Raising a lower bound a few operators at a time: 8 electrons in 5 orbitals of ethyl formate with its O3–C4 bond stretched to 2.30 Å

Ethyl formate (C₃H₆O₂, SMILES CCOC=O, with its heavy atoms numbered from the left), with its O3–C4 bond stretched from 1.32 to 2.30 Å. Bond lengths in Å: C4–O5 1.19. We keep 8 electrons in 5 localized RHF/6-31G orbitals, and freeze the other 32. Filled in the mean field: 1 = sp(O3), 2 = p(O5), 3 = p(O3), 4 = σ(O3–C4). Empty: 5 = σ*(O3–C4–O5).

Let a_p and b_p remove an up and a down electron from orbital p, and E_pq = a_p†a_q + b_p†b_q. Then H = Σ h_pq E_pq + ½ Σ (pq|rs) (E_pq E_rs − δ_qr E_ps) is defined by these rounded integrals, with h_pq = h_qp and (pq|rs) = (qp|rs) = (rs|pq). Any others are set to zero. That can drop small repulsion integrals, apart from their mean field, which we add to h. With that and the rounding, this H is only a model of the active space. Energies are in millihartree.
h11 = −4463, h22 = −2520, h33 = −3938, h44 = −3494, h55 = −2904, h12 = 6, h14 = −164, h15 = −73, h24 = 91, h25 = 218, h34 = −1, h45 = −662
(11|11) = 874, (11|22) = 182, (11|33) = 727, (11|44) = 535, (11|55) = 413, (22|22) = 688, (22|33) = 185, (22|44) = 256, (22|55) = 390, (33|33) = 760, (33|44) = 521, (33|55) = 400, (44|44) = 523, (44|55) = 455, (55|55) = 496
(12|12) = 3, (13|13) = 121, (14|14) = 65, (15|15) = 42, (24|24) = 17, (25|25) = 86, (34|34) = 27, (35|35) = 14, (45|45) = 167
(11|12) = 9, (11|14) = −16, (11|15) = −8, (11|24) = −53, (11|25) = −72, (11|45) = 209, (22|12) = −6, (22|14) = 9, (22|15) = 13, (22|24) = 12, (22|25) = 139, (22|45) = −84, (33|12) = 3, (33|14) = 9, (33|15) = 5, (33|24) = −49, (33|25) = −67, (33|45) = 195, (44|12) = −6, (44|14) = 35, (44|15) = 27, (44|24) = −14, (44|25) = −71, (44|45) = 83, (55|12) = −6, (55|14) = 21, (55|15) = 23, (55|24) = 15, (55|25) = −37, (55|45) = −23
(12|14) = −14, (12|15) = −11, (12|45) = 3, (13|34) = 16, (13|35) = 8, (14|15) = 51, (14|25) = −4, (14|45) = 3, (15|24) = 2, (15|25) = −4, (15|45) = −2, (23|34) = −5, (23|35) = −4, (24|25) = −9, (24|45) = −50, (25|45) = −10, (34|35) = 18

E₀ is the lowest energy of this finite-basis H for N↑ = 4 up and N↓ = 4 down electrons. Write u_p = a_p†a_p and d_p = b_p†b_p for the occupations. ⟨H⟩ is linear in the moments, the expectation values of normal-ordered products, which make up the reduced density matrices (RDMs). As H is real, we can take the state to be real, so that a product and its adjoint have the same moment. We also average every state over exchanging up and down, so that ⟨d1⟩ = ⟨u1⟩ and so on. Minimizing ⟨H⟩ over all values of the moments that meet a chosen set of necessary conditions is a semidefinite program, and gives a lower bound (the variational 2-RDM method, or bootstrap).

The N-representability conditions that we impose are:
- Sum rules: ⟨(N↑ − 4)X⟩ = ⟨(N↓ − 4)X⟩ = 0, where X is 1, a_p†a_q or b_p†b_q.
- Box bounds: a product of occupations has a moment between 0 and 1, and any other moment is within ±0.5.
- ⟨A†A⟩ ≥ 0 for each single operator A that is a product of one or two creators or annihilators.
- The square O†O has ⟨O†O⟩ ≥ 0 for every real combination O of the operators in a chosen basis, so that their moment matrix ⟨A†B⟩ is positive semidefinite. It has a block for each way of changing N↑ and N↓, up to exchanging them: a†a (with b†b and 1), a†b, aa, ba, a†a†, a†b†, a and a†. Complete blocks give the P (pair), Q (hole pair) and G (particle–hole) conditions. With only two holes, Q alone would already be exact.

This H is small enough to diagonalize, so we do that first. To make a trial state, we take the main kets of the exact lowest state, and optimize and round their amplitudes. This trial state, which we don't normalize, gives an upper bound. In its kets, pq creates the singlet pair a_p†b_q† + a_q†b_p†, and pp creates a_p†b_p†.
ψ = 200|11 22 33 44⟩ − 55|11 22 33 55⟩ − 15|11 22 33 45⟩ − 14|11 33 44 55⟩ − 10|11 24 33 55⟩ − 7|14 22 33 55⟩ + 5|15 22 33 44⟩ − 4|22 33 44 55⟩
Its energy is U ≈ −16880.699, and its correlation energy, counted from its first ket, is 54. The orbitals hold 2.00, 1.99, 2.00, 1.85 and 0.17 electrons, each rounded separately. By the gap we mean U minus the lower bound, and by a gain or loss a rise or fall of the lower bound. We also solve with complete blocks beforehand, and use that bound and E₀ to judge our progress and decide when to stop.

We start with these operators in the basis:
Complete blocks: ba
The bound is then −19895.

At each step we look for single operators or small groups that would rule out the current minimizer, and shortlist them, mainly by cheap estimates that use ψ. We try each candidate by solving again, and keep the one that raises the bound most per operator. Those that we show or work through are picked afterwards: the winner, and a sample that favours large gains and violations. Choices are made before rounding, and ties or very near ties are broken arbitrarily. Gains, losses and computed bounds follow from the rounded gaps, so a very small gain or loss shows as zero. Moments, matrix entries, weights and other diagnostics are each rounded from unrounded values, so they can disagree in the last digits, or show as zero when small. Numbers are computed in floating point unless they are called proved. Proved bounds are rounded outwards, and the windows between them come from the printed numbers, as do percentages. By the minimizer we mean the optimal moments, taken near their analytic centre if they aren't unique.

In tables, O combines the new operators, and perhaps some already in the basis, so that its square has a negative average at the minimizer.

Steps 1 to 4, showing only what we keep:
step | gap | add | O | ⟨O†O⟩ | in ψ | gain
1 | 3014 | a2†a4†, a2†a5†, a4†a5† | a2†a4† − a4†a5† − 0.9 a2†a5† | −3.3 | 0 | 741
2 | 2273 | a2†b4†, a2†b5† | a2†b4† − a2†b5† | −1.0 | <0.01 | 325
3 | 1948 | a2†b2† | a2†b2† + a2†b5† | −1.6 | <0.01 | 352
4 | 1596 | a4†b5† | a4†b5† + 0.9 a2†b5† | −0.87 | 0.005 | 150

The dual solution is a certificate: it writes ⟨H⟩ as the bound plus nonnegative terms, such as weighted squares. A term's slack is its value in ψ, so the slacks add up to the gap and show where the bound, or ψ, falls short. In a tight certificate, an operator's square can therefore have a large weight only if the operator nearly annihilates ψ. A certificate's split into squares isn't unique, so squares that we quote in different places can come from different splits.

Step 5. The gap is 1446. We try 30 candidates, and show 9.
Terms with most slack, taking at most one from each block: the square of b1a1 + 0.65 b3a3 + 0.56 b4a4 + 0.34 b5a5 + … with weight 141 has 231; 264(0.5 + ⟨a1†b3†b1a3⟩) has 132; 120(0.5 − ⟨u3a1†a4⟩) has 59.
The off-diagonal moments that lower the minimizer's energy most, relative to ψ, are ⟨u3a4†a5⟩ = −0.5 (−0.05 in ψ; coefficient 708 in ⟨H⟩, counting every term with this moment), ⟨d1a4†a5⟩ = −0.33 (−0.05 in ψ; coefficient 836 in ⟨H⟩) and ⟨a1†a4⟩ = 0.33 (0.01 in ψ; coefficient −656 in ⟨H⟩).
add | O | ⟨O†O⟩ | in ψ | gain
a1†a3, b1†b3 | a1†a3 + b1†b3 | −1.0 | <0.01 | 135
a1†b1, a3†b3 | a1†b1 − 0.7 a3†b3 | −0.52 | 0.002 | 128
a1†a4† | a1†a4† + a2†a5† | −1.0 | 0 | 48
a1†a4†, a1†a5† | a1†a5† − 0.9 a1†a4† + 0.9 a2†a4† | −2.4 | 0 | 124
a1†a5† | a1†a5† + a2†a4† | −1.0 | 0 | 33
a1†b1† | a1†b1† + a4†b5† | −0.95 | 0.003 | 110
a2†b1† | a2†b1† − 0.8 a2†b5† | −0.27 | 0 | 12
a3†b5† | a3†b5† + 0.9 a2†b4† | −0.29 | 0.002 | 0
a4†b1†, a4†b4† | a4†b1† + a4†b4† | −1.7 | 0.05 | 184
We keep a1†b1†, which puts a pair into sp(O3). Since a1†b1† puts an electron into the nearly full sp(O3), it nearly annihilates ψ, and its square averages to only 0.0004 there. The new certificate has a1†b1† in the square of a1†b1† + 0.13 a4†b5† − 0.04 a2†b4† + 0.03 a2†b5†, with weight 1328.

Step 6. The gap is 1336. We try 30 candidates, and show 13.
(a) The minimizer has ⟨a1†a4†a5a2⟩ = −0.5 (0.00 in ψ; coefficient 4 in ⟨H⟩), ⟨u5⟩ = 0.88 (0.09 in ψ), ⟨u1⟩ = 1, ⟨u2⟩ = 0.48, ⟨u4⟩ = 0.93, ⟨u1u4⟩ = 0.93 and ⟨u2u5⟩ = 0.36. For O = a1†a4† + a2†a5†,
⟨O†O⟩ = [1 − ⟨u1⟩ − ⟨u4⟩ + ⟨u1u4⟩] + [1 − ⟨u2⟩ − ⟨u5⟩ + ⟨u2u5⟩] + 2⟨a1†a4†a5a2⟩ = 0.00 + 0.00 − 1.00 = −1.00, against 0 in ψ.
Adding a1†a4† would constrain ⟨u4a1†a5⟩, ⟨u4a1†a2⟩ and ⟨a1†a4†a5a2⟩, whose box-bound terms have slack 37 + 8 + 2 = 47. It gains 46.
(b) The minimizer has ⟨a1†b4†b2a5⟩ = −0.47 (0.00 in ψ; coefficient 8 in ⟨H⟩), ⟨u1d4⟩ = 0.93 and ⟨u2d5⟩ = 0.48. For O = a4†b1† + 0.9 a2†b5†,
⟨O†O⟩ = [1 − ⟨u1⟩ − ⟨u4⟩ + ⟨u1d4⟩] + 0.81[1 − ⟨u2⟩ − ⟨u5⟩ + ⟨u2d5⟩] + 1.8⟨a1†b4†b2a5⟩ = 0.00 + 0.10 − 0.85 = −0.75, against 0.001 in ψ.
Adding a4†b1† would constrain ⟨d1a1†a4⟩, whose box-bound term has slack 14. It gains 22.
(c) The minimizer has ⟨a1†b1†b3a3⟩ = −0.5 (0.00 in ψ; coefficient 242 in ⟨H⟩) and ⟨u3d3⟩ = 0.41 (1.00 in ψ). For A = a1†b1† and B = a3†b3†,
⟨A†A⟩ = 1 − 2⟨u1⟩ + ⟨u1d1⟩ = 0
⟨A†B⟩ = ⟨a1†b1†b3a3⟩ = −0.5, ⟨B†B⟩ = 1 − 2⟨u3⟩ + ⟨u3d3⟩ = 0
So O = A + B has ⟨O†O⟩ = −1.0, against less than 0.01 in ψ.
Adding a3†b3† would constrain ⟨a1†b1†b3a3⟩, whose box-bound term has slack 92. It gains 124.
Gains from other candidates: a1†a3 and b1†b3 → 133; a3†a1 and b1†b3 → 100; a1†b1 and a3†b3 → 127; a1†a4† and a1†a5† → 122; a1†b4† and a4†b4† → 192; a2†b1† → 9; a2†b3† → 0; a4†b4† → 111; a5†b3† → 0; a5†b4† → 54.
We keep a3†b3†, which puts a pair into p(O3). Since a3†b3† puts an electron into the nearly full p(O3), it nearly annihilates ψ, and its square averages to about 0 there. The new certificate has a3†b3† in the square of a3†b3† + 0.54 a1†b1† + 0.3 a4†b5† − 0.1 a2†b4† + …, with weight 220, and its cross terms with a3†b3† supply 237 of the coefficient 242 of ⟨a1†b1†b3a3⟩ in ⟨H⟩.

Step 7. The gap is 1212. We try 28 candidates, and show 10.
Slack in each block or other part of the certificate, leaving out any that rounds to zero: box bounds 509, single operators 75, ba 623, a†b† 5.
(a) The minimizer has ⟨u5⟩ = 0.96 (0.09 in ψ), ⟨a1†b5†b4a5⟩ = −0.5 (0.00 in ψ; coefficient −8 in ⟨H⟩), ⟨u1⟩ = 1, ⟨u4⟩ = 0.98, ⟨u1d5⟩ = 0.96 and ⟨u4d5⟩ = 0.94. For O = a4†b5† + a5†b1†,
⟨O†O⟩ = [1 − ⟨u4⟩ − ⟨u5⟩ + ⟨u4d5⟩] + [1 − ⟨u1⟩ − ⟨u5⟩ + ⟨u1d5⟩] + 2⟨a1†b5†b4a5⟩ = 0.00 + 0.00 − 1.00 = −1.00, against less than 0.01 in ψ.
Adding a5†b1† would constrain ⟨a1†b5†b4a5⟩, whose box-bound term has slack 2. It gains 7. The new minimizer satisfies this square mainly by moving ⟨a1†b5†b4a5⟩ from −0.5 to 0.
(b) The minimizer has ⟨a1†b1†b4a4⟩ = −0.5 (0.00 in ψ; coefficient 130 in ⟨H⟩), ⟨u1d1⟩ = 1 and ⟨u4d4⟩ = 0.96. For O = a1†b1† + a4†b4†,
⟨O†O⟩ = [1 − 2⟨u1⟩ + ⟨u1d1⟩] + [1 − 2⟨u4⟩ + ⟨u4d4⟩] + 2⟨a1†b1†b4a4⟩ = 0.00 + 0.00 − 1.00 = −1.00, against 0.08 in ψ.
Adding a4†b4† would constrain ⟨a1†b1†b4a4⟩, whose box-bound term has slack 17. It gains 123.
Gains from other candidates: a1†a3 and b1†b3 → 133; a1†b1 and a3†b3 → 124; a1†a4† → 46; a1†a4† and a1†a5† → 123; a1†b4† and a4†b4† → 204; a2†b3† → 0; a4†b1† → 16; a4†b3† → 1.
We keep a4†b4†, which puts a pair into σ(O3–C4).

Step 8. The gap is 1089. We try 28 candidates, and show 13.
(a) The minimizer has ⟨d4a1†a4⟩ = −0.49 (0.00 in ψ; coefficient 140 in ⟨H⟩), ⟨a1†a4⟩ = 0.31 (0.01 in ψ; coefficient −656 in ⟨H⟩), ⟨u1⟩ = 1, ⟨u4⟩ = 1.00, ⟨u1d4⟩ = 1.00 and ⟨u4d4⟩ = 1.00. For O = a4†b1† + a4†b4†,
⟨O†O⟩ = [1 − ⟨u1⟩ − ⟨u4⟩ + ⟨u1d4⟩] + [1 − 2⟨u4⟩ + ⟨u4d4⟩] + 2[⟨d4a1†a4⟩ − ⟨a1†a4⟩] = 0.00 + 0.00 − 1.60 = −1.60, against 0.05 in ψ.
Adding a4†b1† gains 54.
(b) The minimizer has ⟨u5⟩ = 1.00 (0.09 in ψ), ⟨u5d5⟩ = 1.00 and ⟨a4†b4†b5a5⟩ = −0.5. For O = a4†b4† + a5†b5†,
⟨O†O⟩ = [1 − 2⟨u4⟩ + ⟨u4d4⟩] + [1 − 2⟨u5⟩ + ⟨u5d5⟩] + 2⟨a4†b4†b5a5⟩ = 0.00 + 0.00 − 1.00 = −1.00, against 0.48 in ψ.
Adding a5†b5† gains 157.
Gains from other candidates: a1†a3 and b1†b3 → 135; a4†a5, b1†b4 and b5†b4 → 114; b1†b3 and b4†b3 → 60; a1†b1 and a3†b3 → 126; a4†b1 and a4†b4 → 49; a1†a4† → 47; a1†a5† → 32; a1†b3† → 1; a1†b4† → 81; a2†b3† → 1; a5†b1† → 30.
We keep a5†b5†, which puts a pair into σ*(O3–C4–O5).

Step 9. The gap is 932. We try 26 candidates.
Terms with most slack: the square of b4a1 + b1a4 + 0.59 b5a1 + 0.59 b1a5 + … with weight 69 has 156; 253(0.5 + ⟨a1†b3†b1a3⟩) has 126.
Off the diagonal, the energy is lowered most by ⟨a4†a5⟩ = 0.16 (−0.05 in ψ; coefficient −2648 in ⟨H⟩), ⟨a1†a4⟩ = 0.41 (0.01 in ψ; coefficient −656 in ⟨H⟩), ⟨u3a2†a5⟩ = 0.5 (0.00 in ψ; coefficient −252 in ⟨H⟩) and ⟨a4†b5†b4a5⟩ = −0.37 (0.01 in ψ; coefficient 334 in ⟨H⟩).
As a check, we then solve for each operator not yet in block a†a†, with these gains: a1†a2† → 23; a1†a3† → 0; a1†a4† → 39; a1†a5† → 21; a2†a3† → 0; a3†a4† → 0; a3†a5† → 0.
And for each not yet in block a†b†: a1†b2† → 15; a1†b3† → 0; a1†b4† → 78; a1†b5† → 10; a2†b1† → 10; a2†b3† → 0; a3†b1† → 0; a3†b2† → 0; a3†b4† → 0; a3†b5† → 0; a4†b1† → 69; a4†b2† → 32; a4†b3† → 1; a5†b1† → 21; a5†b2† → 54; a5†b3† → 0; a5†b4† → 34.
The best of these is also the best of our candidates. We keep a1†b4†, which puts a pair into sp(O3) and σ(O3–C4). The new certificate has a1†b4† in the square of a1†b4† + 0.04 a4†b4† + …, with weight 1498, and its cross terms with a1†b4† supply 112 of the coefficient 140 of ⟨d4a1†a4⟩ in ⟨H⟩.

Step 10. The gap is 854. We try 25 candidates, and show 11.
(a) The minimizer has ⟨u5⟩ = 0.64 (0.09 in ψ), ⟨d5a1†a4⟩ = −0.30 (0.01 in ψ; coefficient 84 in ⟨H⟩), ⟨a1†a4⟩ = 0.28 (0.01 in ψ; coefficient −656 in ⟨H⟩), ⟨u1⟩ = 1.00, ⟨u4⟩ = 0.87, ⟨u1d5⟩ = 0.64 and ⟨u4d5⟩ = 0.52. For O = a1†b5† + a4†b5†,
⟨O†O⟩ = [1 − ⟨u1⟩ − ⟨u5⟩ + ⟨u1d5⟩] + [1 − ⟨u4⟩ − ⟨u5⟩ + ⟨u4d5⟩] + 2[⟨d5a1†a4⟩ − ⟨a1†a4⟩] = 0.00 + 0.01 − 1.16 = −1.15, against less than 0.01 in ψ.
Adding a1†b5† gains 46.
(b) The minimizer has ⟨a1†a5†a4a2⟩ = −0.5 (0.00 in ψ; coefficient 28 in ⟨H⟩), ⟨u2u4⟩ = 0.48 (0.92 in ψ), ⟨u2⟩ = 0.61 and ⟨u1u5⟩ = 0.64. For O = a1†a5† + a2†a4†,
⟨O†O⟩ = [1 − ⟨u1⟩ − ⟨u5⟩ + ⟨u1u5⟩] + [1 − ⟨u2⟩ − ⟨u4⟩ + ⟨u2u4⟩] + 2⟨a1†a5†a4a2⟩ = 0.00 + 0.00 − 1.00 = −1.00, against 0 in ψ.
Adding a1†a5† would constrain ⟨a1†a5†a4a2⟩, whose box-bound term has slack 14. It gains 36.
(c) The minimizer has ⟨a2†a3⟩ = −0.28 (0.00 in ψ; coefficient 0 in ⟨H⟩) and ⟨u2d3⟩ = 0.48 (0.99 in ψ). For A = a3†b2† and B = a3†b3†,
⟨A†A⟩ = 1 − ⟨u2⟩ − ⟨u3⟩ + ⟨u2d3⟩ = 0
⟨A†B⟩ = −⟨a2†a3⟩ + ⟨d3a2†a3⟩ = 0.36, ⟨B†B⟩ = 1 − 2⟨u3⟩ + ⟨u3d3⟩ = 0.00
So O = A − B has ⟨O†O⟩ = −0.72, against 0 in ψ.
Adding a3†b2† gains 1.
Gains from other candidates: a1†a3, a4†a3 and b1†b3 → 209; a1†a3 and b1†b3 → 129; a1†b1 and a3†b3 → 127; a1†b1, a3†b3 and a4†b1 → 196; a1†a4† → 33; a3†b1† → 1; a5†b1† → 62; a5†b2† → 63.
We keep a1†a3, a4†a3 and b1†b3.

Step 11. The gap is 645. We try 30 candidates, and show 8.
Terms with most slack: the square of b4a1 + b1a4 + 0.73 b5a1 + 0.73 b1a5 + … with weight 46 has 112; the square of a5†b5† − 0.93 a4†b5† − 0.55 a4†b4† − 0.42 a2†b4† + … with weight 68 has 69; 76(0.5 − ⟨u1a4†a5⟩) has 42.
(a) The minimizer has ⟨u3a1†a5⟩ = 0.5 (0.02 in ψ; coefficient −12 in ⟨H⟩), ⟨u3u5⟩ = 0.54 (0.09 in ψ), ⟨u3⟩ = 0.89 and ⟨u1u3⟩ = 0.89. For O = a1†a3 + 0.7 a5†a3,
⟨O†O⟩ = [⟨u3⟩ − ⟨u1u3⟩] + 0.49[⟨u3⟩ − ⟨u3u5⟩] − 1.4⟨u3a1†a5⟩ = 0.00 + 0.17 − 0.70 = −0.53, against 0.42 in ψ.
Adding a5†a3 would constrain ⟨u3a1†a5⟩ and ⟨a1†b3†b5a3⟩, whose box-bound terms have slack 31 + 20 = 51. It gains 49.
(b) The minimizer has ⟨a1†b4†b1a5⟩ = −0.5 (0.00 in ψ; coefficient 204 in ⟨H⟩) and ⟨u5⟩ = 0.65 (0.09 in ψ). For A = a1†b4† and B = a5†b1†,
⟨A†A⟩ = 1 − ⟨u1⟩ − ⟨u4⟩ + ⟨u1d4⟩ = 0
⟨A†B⟩ = ⟨a1†b4†b1a5⟩ = −0.5, ⟨B†B⟩ = 1 − ⟨u1⟩ − ⟨u5⟩ + ⟨u1d5⟩ = 0
So O = A + B has ⟨O†O⟩ = −1.0, against less than 0.01 in ψ.
Adding a5†b1† would constrain ⟨a1†b4†b1a5⟩, whose box-bound term has slack 22. It gains 61.
(c) The minimizer has ⟨a1†b3†b4a4⟩ = 0.38 (0.00 in ψ; coefficient 0 in ⟨H⟩). For A = a1†b3† and B = a4†b4†,
⟨A†A⟩ = 1 − ⟨u1⟩ − ⟨u3⟩ + ⟨u1d3⟩ = 0
⟨A†B⟩ = ⟨a1†b3†b4a4⟩ = 0.38, ⟨B†B⟩ = 1 − 2⟨u4⟩ + ⟨u4d4⟩ = 0.00
So O = A − B has ⟨O†O⟩ = −0.76, against 0.069 in ψ.
Adding a1†b3† gains 0. The new minimizer satisfies this square mainly by moving ⟨a1†b3†b4a4⟩ from 0.38 to 0.
Gains from other candidates: b4†b3 → 3; a1†b1 and a4†b4 → 29; a1†a2† → 26; a1†b5† → 44; a5†b2† → 61.
We keep a5†b1†, which puts a pair into sp(O3) and σ*(O3–C4–O5). To see why a5†b1† and a5†b5† go together, note that a5†b1†|15 22 33 44⟩ = −a5†b5†|11 22 33 44⟩. These kets have amplitudes 5 and 200 in ψ, so they cancel in a5†b1† + 0.025 a5†b5†. Its square averages to 0 in ψ, against 0.00057 for a5†b1† alone. The new certificate has a5†b1† in the square of a5†b1† + 0.09 a1†b4† + 0.09 a4†b4† + 0.05 a5†b5† + …, with weight 406, and its cross terms with a5†b1† supply 77 of the coefficient 204 of ⟨a1†b4†b1a5⟩ in ⟨H⟩.

Step 12. The gap is 584. We try 30 candidates, and show 7.
(a) The minimizer has ⟨u5⟩ = 0.64 (0.09 in ψ), ⟨a1†b5†b1a5⟩ = −0.5 (0.00 in ψ; coefficient 84 in ⟨H⟩), ⟨u1⟩ = 1.00 and ⟨u1d5⟩ = 0.64. For O = a1†b5† + a5†b1†,
⟨O†O⟩ = 2[1 − ⟨u1⟩ − ⟨u5⟩ + ⟨u1d5⟩] + 2⟨a1†b5†b1a5⟩ = 0.00 − 1.00 = −1.00, against less than 0.01 in ψ.
Adding a1†b5† would constrain ⟨a1†b5†b1a5⟩, whose box-bound term has slack 17. It gains 64.
(b) The minimizer has ⟨d3a3†a5⟩ = −0.36 (0.00 in ψ; coefficient 0 in ⟨H⟩), ⟨u3⟩ = 0.92, ⟨u3d3⟩ = 0.84, ⟨u3d5⟩ = 0.64 and ⟨a3†a5⟩ = −0.06. For O = a3†b3† + 0.9 a3†b5†,
⟨O†O⟩ = [1 − 2⟨u3⟩ + ⟨u3d3⟩] + 0.81[1 − ⟨u3⟩ − ⟨u5⟩ + ⟨u3d5⟩] + 1.8[⟨d3a3†a5⟩ − ⟨a3†a5⟩] = 0.00 + 0.06 − 0.54 = −0.48, against 0 in ψ.
Adding a3†b5† gains 1. The new minimizer satisfies this square mainly by moving ⟨d3a3†a5⟩ from −0.36 to −0.11.
Gains from other candidates: a1†a2† → 28; a1†a4† → 35; a3†b1† → 1; a4†b1† → 56; a5†b4† → 53.
We keep a1†b5†, which puts a pair into sp(O3) and σ*(O3–C4–O5).

Step 13. The gap is 520. We try 31 candidates, and show 11.
(a) The minimizer has ⟨u3a1†a5⟩ = 0.5 (0.02 in ψ; coefficient −12 in ⟨H⟩), ⟨u3u5⟩ = 0.59 (0.09 in ψ), ⟨u3⟩ = 1.00 and ⟨u1u3⟩ = 1.00. For O = a1†a3 + 0.7 a5†a3,
⟨O†O⟩ = [⟨u3⟩ − ⟨u1u3⟩] + 0.49[⟨u3⟩ − ⟨u3u5⟩] − 1.4⟨u3a1†a5⟩ = 0.00 + 0.20 − 0.70 = −0.50, against 0.42 in ψ.
Adding a5†a3 would constrain ⟨u3a1†a5⟩ and ⟨a1†b3†b5a3⟩, whose box-bound terms have slack 46 + 17 = 63. It gains 66.
(b) The minimizer has ⟨u4a1†a5⟩ = −0.5 (0.02 in ψ; coefficient 96 in ⟨H⟩) and ⟨u5⟩ = 0.59 (0.09 in ψ). For A = a1†a4† and B = a4†a5†,
⟨A†A⟩ = 1 − ⟨u1⟩ − ⟨u4⟩ + ⟨u1u4⟩ = 0
⟨A†B⟩ = ⟨a1†a5⟩ − ⟨u4a1†a5⟩ = 0.67, ⟨B†B⟩ = 1 − ⟨u4⟩ − ⟨u5⟩ + ⟨u4u5⟩ = 0
So O = A − B has ⟨O†O⟩ = −1.3, against 0 in ψ.
Adding a1†a4† would constrain ⟨u4a1†a2⟩, ⟨u4a1†a5⟩ and ⟨a1†a4†a5a2⟩, whose box-bound terms have slack 8 + 6 + 2 = 16. It gains 38.
(c) The minimizer has ⟨a1†b3†b5a3⟩ = −0.5 (0.00 in ψ; coefficient 32 in ⟨H⟩). For O = a1†a3 + 0.7 b5†b3,
⟨O†O⟩ = [⟨u3⟩ − ⟨u1u3⟩] + 0.49[⟨u3⟩ − ⟨u3u5⟩] + 1.4⟨a1†b3†b5a3⟩ = 0.00 + 0.20 − 0.70 = −0.50, against 0.45 in ψ.
Adding b5†b3 would constrain ⟨u3a1†a5⟩ and ⟨a1†b3†b5a3⟩, whose box-bound terms have slack 46 + 17 = 63. It gains 66.
Gains from other candidates: a1†a2 → 0; a1†b1 and a4†b4 → 50; a3†b4 and a3†b5 → 30; a3†b1† → 0; a3†b4† → 0; a4†b1† → 64; a4†b3† → 0; a5†b2† → 65.
We keep a5†a3, which moves an electron from p(O3) to σ*(O3–C4–O5).

Step 14. The gap is 454. We try 30 candidates, and show 12.
Slack by part: box bounds 165, a†a 36, ba 229, a†b† 24.
Terms with most slack: the square of b5a5 + b2a2 − 0.72 b5a4 − 0.72 b4a5 + … with weight 34 has 66; 105(0.5 + ⟨a1†b4†b1a4⟩) has 52; the square of a1†a3 − 0.89 a4†a3 + 0.86 a5†a3 + 0.35 b1†b3 with weight 52 has 34.
(a) The minimizer has ⟨a1†b4†b1a4⟩ = −0.5 (0.00 in ψ; coefficient 130 in ⟨H⟩), ⟨u1⟩ = 0.99, ⟨u4⟩ = 0.81 and ⟨u1d4⟩ = 0.80. For O = a1†b4† + a4†b1†,
⟨O†O⟩ = 2[1 − ⟨u1⟩ − ⟨u4⟩ + ⟨u1d4⟩] + 2⟨a1†b4†b1a4⟩ = 0.00 − 1.00 = −1.00, against less than 0.01 in ψ.
Adding a4†b1† gains 54.
(b) The minimizer has ⟨u5⟩ = 0.63 (0.09 in ψ), ⟨a4†b5†b4a5⟩ = −0.26 (0.01 in ψ; coefficient 334 in ⟨H⟩) and ⟨u4d5⟩ = 0.48. For O = a4†b5† + a5†b4†,
⟨O†O⟩ = 2[1 − ⟨u4⟩ − ⟨u5⟩ + ⟨u4d5⟩] + 2⟨a4†b5†b4a5⟩ = 0.08 − 0.52 = −0.44, against 0.020 in ψ.
Adding a5†b4† gains 28.
(c) The minimizer has ⟨a1†a2†a5a4⟩ = 0.5 (0.00 in ψ; coefficient −24 in ⟨H⟩), ⟨u1u2⟩ = 0.56 (0.99 in ψ), ⟨u2⟩ = 0.57 and ⟨u4u5⟩ = 0.44. For O = a1†a2† − a4†a5†,
⟨O†O⟩ = [1 − ⟨u1⟩ − ⟨u2⟩ + ⟨u1u2⟩] + [1 − ⟨u4⟩ − ⟨u5⟩ + ⟨u4u5⟩] − 2⟨a1†a2†a5a4⟩ = 0.00 + 0.00 − 1.00 = −1.00, against 0 in ψ.
Adding a1†a2† gains 44.
Gains from other candidates: the constant → 1; a2†a3 → 15; b2†b3 → 11; b4†b3 → 10; a1†a4† → 23; a3†b2† → 1; a4†b2† → 43; a5†b2† → 67; a5†b3† → 1.
We keep a5†b2†, which puts a pair into p(O5) and σ*(O3–C4–O5).

Step 15. The gap is 387. We try 30 candidates, and show 8.
(a) The minimizer has ⟨d3a3†a5⟩ = −0.31 (0.00 in ψ; coefficient 0 in ⟨H⟩) and ⟨a3†a4⟩ = 0.43 (0.00 in ψ; coefficient −4 in ⟨H⟩). For A = a3†b5†, B = a3†b3† and C = a3†b4†,
⟨A†A⟩ = 1 − ⟨u3⟩ − ⟨u5⟩ + ⟨u3d5⟩ = 0
⟨A†B⟩ = −⟨a3†a5⟩ + ⟨d3a3†a5⟩ = −0.39, ⟨B†B⟩ = 1 − 2⟨u3⟩ + ⟨u3d3⟩ = 0.00
⟨A†C⟩ = −⟨a4†a5⟩ + ⟨d3a4†a5⟩ = −0.27, ⟨B†C⟩ = −⟨a3†a4⟩ + ⟨d3a3†a4⟩ = −0.11, ⟨C†C⟩ = 1 − ⟨u3⟩ − ⟨u4⟩ + ⟨u3d4⟩ = 0
So O = A + 0.9B + 0.7C has ⟨O†O⟩ = −1.2, against 0 in ψ.
Adding a3†b4† and a3†b5† gains 43, and separately they gain 0 and 0.
(b) The minimizer has ⟨a1†b4†b1a4⟩ = −0.5 (0.00 in ψ; coefficient 130 in ⟨H⟩), ⟨u1⟩ = 0.99, ⟨u4⟩ = 0.83 and ⟨u1d4⟩ = 0.82. For O = a1†b4† + a4†b1†,
⟨O†O⟩ = 2[1 − ⟨u1⟩ − ⟨u4⟩ + ⟨u1d4⟩] + 2⟨a1†b4†b1a4⟩ = 0.00 − 1.00 = −1.00, against less than 0.01 in ψ.
Adding a4†b1† would constrain ⟨a1†b4†b1a4⟩, whose box-bound term has slack 53. It gains 55.
Gains from other candidates: b2†b3 → 12; a1†b1 and a4†b4 → 50; a3†b4 and a3†b5 → 12; a1†a2† → 46; a4†b2† → 15; a4†b3† → 0.
We keep a4†b1†, which puts a pair into sp(O3) and σ(O3–C4). The new certificate has a4†b1† in the square of a4†b1† + 0.19 a1†b4† + 0.17 a1†b5† + 0.11 a5†b1† + …, with weight 305, and its cross terms with a4†b1† supply 114 of the coefficient 130 of ⟨a1†b4†b1a4⟩ in ⟨H⟩.

Step 16. The gap is 332. We try 30 candidates, and show 8.
Off the diagonal, the energy is lowered most by ⟨a4†a5⟩ = 0.08 (−0.05 in ψ; coefficient −2648 in ⟨H⟩), ⟨u3a4†a5⟩ = −0.29 (−0.05 in ψ; coefficient 708 in ⟨H⟩), ⟨d2a2†a5⟩ = −0.22 (0.00 in ψ; coefficient 556 in ⟨H⟩) and ⟨d3a4†a5⟩ = −0.20 (−0.05 in ψ; coefficient 780 in ⟨H⟩).
add | O | ⟨O†O⟩ | in ψ | gain
b2†b3 | b1†b3 − 0.7 b2†b3 | −0.54 | 0.003 | 13
b4†b2 | a4†a3 + b4†b2 | −0.60 | 0.15 | 0
a3†b4, a3†b5 | a3†b4 − a3†b5 | −0.54 | 0 | 14
a1†a2† | a1†a2† − a4†a5† | −1.0 | 0 | 50
a1†a4† | a1†a4† − a4†a5† | −1.0 | 0 | 31
a1†b2† | a1†b2† − a4†b1† | −1.0 | <0.01 | 64
a2†b1† | a1†b4† − a2†b1† | −1.0 | <0.01 | 65
a3†b2† | a3†b2† + 0.8 a2†b4† | −0.45 | 0.001 | 1
We keep a2†b1†, which puts a pair into sp(O3) and p(O5). The new certificate has a2†b1† in the square of a2†b1† − 0.15 a1†b4† − 0.14 a1†b5† − 0.11 a5†b1† + …, with weight 189, and its cross terms with a2†b1† supply all of the coefficient −56 of ⟨a1†b2†b1a4⟩ in ⟨H⟩.

Steps 17 to 25, showing only what we keep:
step | gap | add | O | ⟨O†O⟩ | in ψ | gain
17 | 267.4 | a1†a2† | a1†a2† − a4†a5† | −1.0 | 0 | 46.8
18 | 220.6 | a1†a5† | a1†a5† + a2†a4† | −1.0 | 0 | 35.9
19 | 184.7 | a1†a4† | a1†a4† + a2†a5† | −1.0 | 0 | 62.7
20 | 122.0 | a5†b4† | a4†b5† + a5†b4† | −0.36 | 0.020 | 23.6
21 | 98.4 | a3†b4†, a3†b5†, a4†b3† | a4†b3† + 0.9 a3†b4† + 0.7 a3†b5† | −1.6 | 0 | 58.2
22 | 40.2 | a4†b2† | a2†b4† + a4†b2† | −1.0 | 0.01 | 15.6
23 | 24.56 | b2†b3 | b2†b3 − 0.9 a4†a3 | −0.81 | 0.069 | 13.80
24 | 10.76 | a1†b2† | a1†b2† + a2†b1† | −1.0 | 0 | 2.96
25 | 7.80 | a1†b3† | a1†b3† + a3†b5† | −0.12 | 0 | 2.72

With 32 operators added, the bound is −16885.78 and the gap is 5.08. We stop here to keep the program small.

Gains from completing one block: a†a → 5.01; a†b → 5.01; aa → 0.00; a†a† → 0.00; a†b† → 5.01.
Completing every block, which gives all of P, Q and G, would leave a gap of 0.074. Adding the T1 and T2 conditions as well, ⟨O†O + OO†⟩ ≥ 0 for every cubic O, would leave 0.074.

To see which of the first 18 choices still matter, we take each out of the final basis in turn:
operators | gain when added | loss if removed now
a2†a4†, a2†a5†, a4†a5† | 741 | 738
a2†b4†, a2†b5† | 325 | 38.6
a2†b2† | 352 | 496
a4†b5† | 150 | 4.80
a1†b1† | 110 | 223.9
a3†b3† | 124 | 176.8
a4†b4† | 123 | 170.4
a5†b5† | 157 | 41.7
a1†b4† | 78 | 64.5
a1†a3, a4†a3, b1†b3 | 209 | 134.0
a5†b1† | 61 | 7.66
a1†b5† | 64 | 7.66
a5†a3 | 66 | 2.15
a5†b2† | 67 | 19.73
a4†b1† | 55 | 64.5
a2†b1† | 65 | 3.00
a1†a2† | 46.8 | 27.5
a1†a5† | 35.9 | 43.9

The sum-of-squares certificate for the conditions that we chose, rounded to rational numbers and verified in exact arithmetic, proves E₀ ≥ −16885.79. These are some of its main squares:
weight | operator | slack
1214 | a1†b1† + 0.1 a3†b3† + 0.05 a4†b4† + 0.04 a4†b5† + … | 0.02
895 | a2†b2† + 0.23 a2†b5† + 0.23 a5†b2† + 0.08 a5†b5† + … | 0.1
662 | a1†b4† + 0.29 a1†b5† + 0.14 a4†b4† + 0.1 a4†b1† + … | <0.0001
656 | a4†b1† + 0.29 a5†b1† + 0.13 a4†b4† + 0.05 a1†b5† + … | <0.0001
269 | a1†a3 + 0.45 b1†b3 + 0.15 a4†a3 + … | 0.2
241 | b5a5 + 0.27 b4a4 + 0.12 b5a2 + 0.12 b2a5 + … | 0.8
Note that a2†b2†|11 33 44 55⟩ = a5†b5†|11 22 33 44⟩. These kets have amplitudes −14 and 200 in ψ, so they cancel in a2†b2† + 0.07 a5†b5†. Its square averages to 0 in ψ, against 0.0045 for a2†b2† alone.

With the trial state, we have proved −16885.79 ≤ E₀ ≤ −16880.69, a window of 5.10, or 9.4% of ψ's correlation energy. Our earlier diagonalization gave E₀ ≈ −16880.77, so the lower bound is off by 5.02 and the upper by 0.08.